Building the Kantorovich potential of five electrons on 10 sites of a face-centred cubic lattice

A finite lattice model has five electrons, at most one per site. With coordinates in units of 1/√2, the sites are A (2,0,0), B (1,1,0), C (3,1,0), D (1,0,1), E (2,1,1), F (1,1,2), G (0,2,2), H (2,2,2), J (0,1,3), K (1,2,3). The Coulomb pair energy 120/r is rounded to w = 120, 85, 69, 60, 54, 49, 45, 40 at squared distances r² = 1, 2, 3, 4, 5, 6, 7, 9. The mean occupations are ρ = A 0.6, B 0.2, C 0.6, D 0.2, E 0.4, F 0.8, G 0.4, H 0.6, J 0.4, K 0.8. A plan is a mixture of configurations (lists of occupied sites) with these means, and V is the least mean repulsion of any plan. No quantum state with these occupations has less.

The pair energies are
    B   C   D   E   F   G   H   J   K
A 120 120 120 120  69  49  60  45  45
B      85 120 120  85  69  69  54  54
C          69 120  60  45  69  40  45
D             120 120  69  69  69  60
E                 120  69 120  60  69
F                     120 120 120 120
G                          85 120 120
H                              69 120
J                                 120

Given any potential u on the sites, call a configuration's repulsion minus its sum of u its net energy. If c is the lowest of the 252 net energies, averaging gives V ≥ c + Σ u_i ρ_i. Start from the Hartree potential Σ_{j≠i} w_ij ρ_j, rounded: u = A 333, B 397, C 310, D 426, E 467, F 430, G 403, H 407, J 381, K 368. The lowest is DEGHJ, with c = 850 − 426 − 467 − 403 − 407 − 381 = −1234, so V ≥ −1234 + 1933.4 = 699.4.

If every lowest configuration has at most k electrons in a set S, but ρ(S) > k, raising u on S by δ gains δ(ρ(S) − k), until a fuller configuration ties. Each step scans many sets for an S with a large gain. It lists the configurations that are lowest, then one that ties with them soonest and its present net energy. A site written twice counts double, and is raised by 2δ.
1. S = AFK has ρ = 2.2 but gets none from DEGHJ. ADEGK has 2 there, at 841 − 333 − 426 − 467 − 403 − 368 = −1156, so δ = 78/2 = 39. Now u = (372, 397, 310, 426, 467, 469, 403, 407, 381, 407), c = −1234, V ≥ 785.2.
2. S = ACFHK has ρ = 3.4 but gets at most 2 from ADEGK, ADGHJ, DEGHJ. ADGHK has 3 there, at 797 − 372 − 426 − 403 − 407 − 407 = −1218, so δ = 16. Now u = (388, 397, 326, 426, 467, 485, 403, 423, 381, 423), c = −1266, V ≥ 807.6.
3. S = CFHK has ρ = 2.8 but gets at most 2 from ADEGK, ADGHJ, ADGHK. ABFHK has 3 there, at 862 − 388 − 397 − 485 − 423 − 423 = −1254, so δ = 12. Now u = (388, 397, 338, 426, 467, 497, 403, 435, 381, 435), c = −1290, V ≥ 817.2.
4. S = CF has ρ = 1.4 but gets at most 1 from ABFHK, ADGHK. CDFHK has 2 there, at 852 − 338 − 426 − 497 − 435 − 435 = −1279, so δ = 11. Now u = (388, 397, 349, 426, 467, 508, 403, 435, 381, 435), c = −1301, V ≥ 821.6.
5. S = ACEH has ρ = 2.2 but gets 2 from ABFHK, CDFHK. ACFHJ has 3 there, at 772 − 388 − 349 − 508 − 435 − 381 = −1289, so δ = 12. Now u = (400, 397, 361, 426, 479, 508, 403, 447, 381, 435), c = −1325, V ≥ 824.
6. S = JK has ρ = 1.2 but gets 1 from ABFHK, ACFHJ, CDFHK. CDHJK has 2 there, at 730 − 361 − 426 − 447 − 381 − 435 = −1320, so δ = 5. Now u = (400, 397, 361, 426, 479, 508, 403, 447, 386, 440), c = −1330, V ≥ 825.
7. S = BCEG has ρ = 1.6 but gets 1 from ABFHK, ACFHJ, CDFHK, CDHJK. AEFGK has 2 there, at 901 − 400 − 479 − 508 − 403 − 440 = −1329, so δ = 1. Now u = (400, 398, 362, 426, 480, 508, 404, 447, 386, 440), c = −1331, V ≥ 825.6.
8. S = BCE has ρ = 1.2 but gets 1 from ABFHK, ACFHJ, AEFGK, CDFHK, CDHJK. BCFHJ has 2 there, at 771 − 398 − 362 − 508 − 447 − 386 = −1330, so δ = 1. Now u = (400, 399, 363, 426, 481, 508, 404, 447, 386, 440), c = −1332, V ≥ 825.8.
9. S = ABCCEK has ρ = 3.2 but gets 3 from ABFHK, ACFHJ, AEFGK, BCFHJ, CDFHK, CDHJK. ACFHK has 4 there, at 828 − 400 − 363 − 508 − 447 − 440 = −1330, so δ = 2. Now u = (402, 401, 367, 426, 483, 508, 404, 447, 386, 442), c = −1338, V ≥ 826.2.

The lowest configurations can now be mixed into ρ, and such a plan attains the bound:
probability | configuration | repulsion | sum of u
0.4 | AEFGK | 120 + 69 + 49 + 45 + 120 + 69 + 69 + 120 + 120 + 120 = 901 | 2239
0.2 | ACFHJ | 120 + 69 + 60 + 45 + 60 + 69 + 40 + 120 + 120 + 69 = 772 | 2110
0.2 | BCFHK | 85 + 85 + 69 + 54 + 60 + 69 + 45 + 120 + 120 + 120 = 827 | 2165
0.2 | CDHJK | 69 + 69 + 40 + 45 + 69 + 69 + 60 + 69 + 120 + 120 = 730 | 2068
Hence V = 0.4·901 + 0.2·772 + 0.2·827 + 0.2·730 = 826.2, which is 140.56 below the mean field, Σ_{i<j} w_ij ρ_i ρ_j = 966.76. Relative to that 140.56, the gap was 90% initially, 13% after step 2, 1.6% after step 5, 0.43% after step 7 and 0.28% after step 8.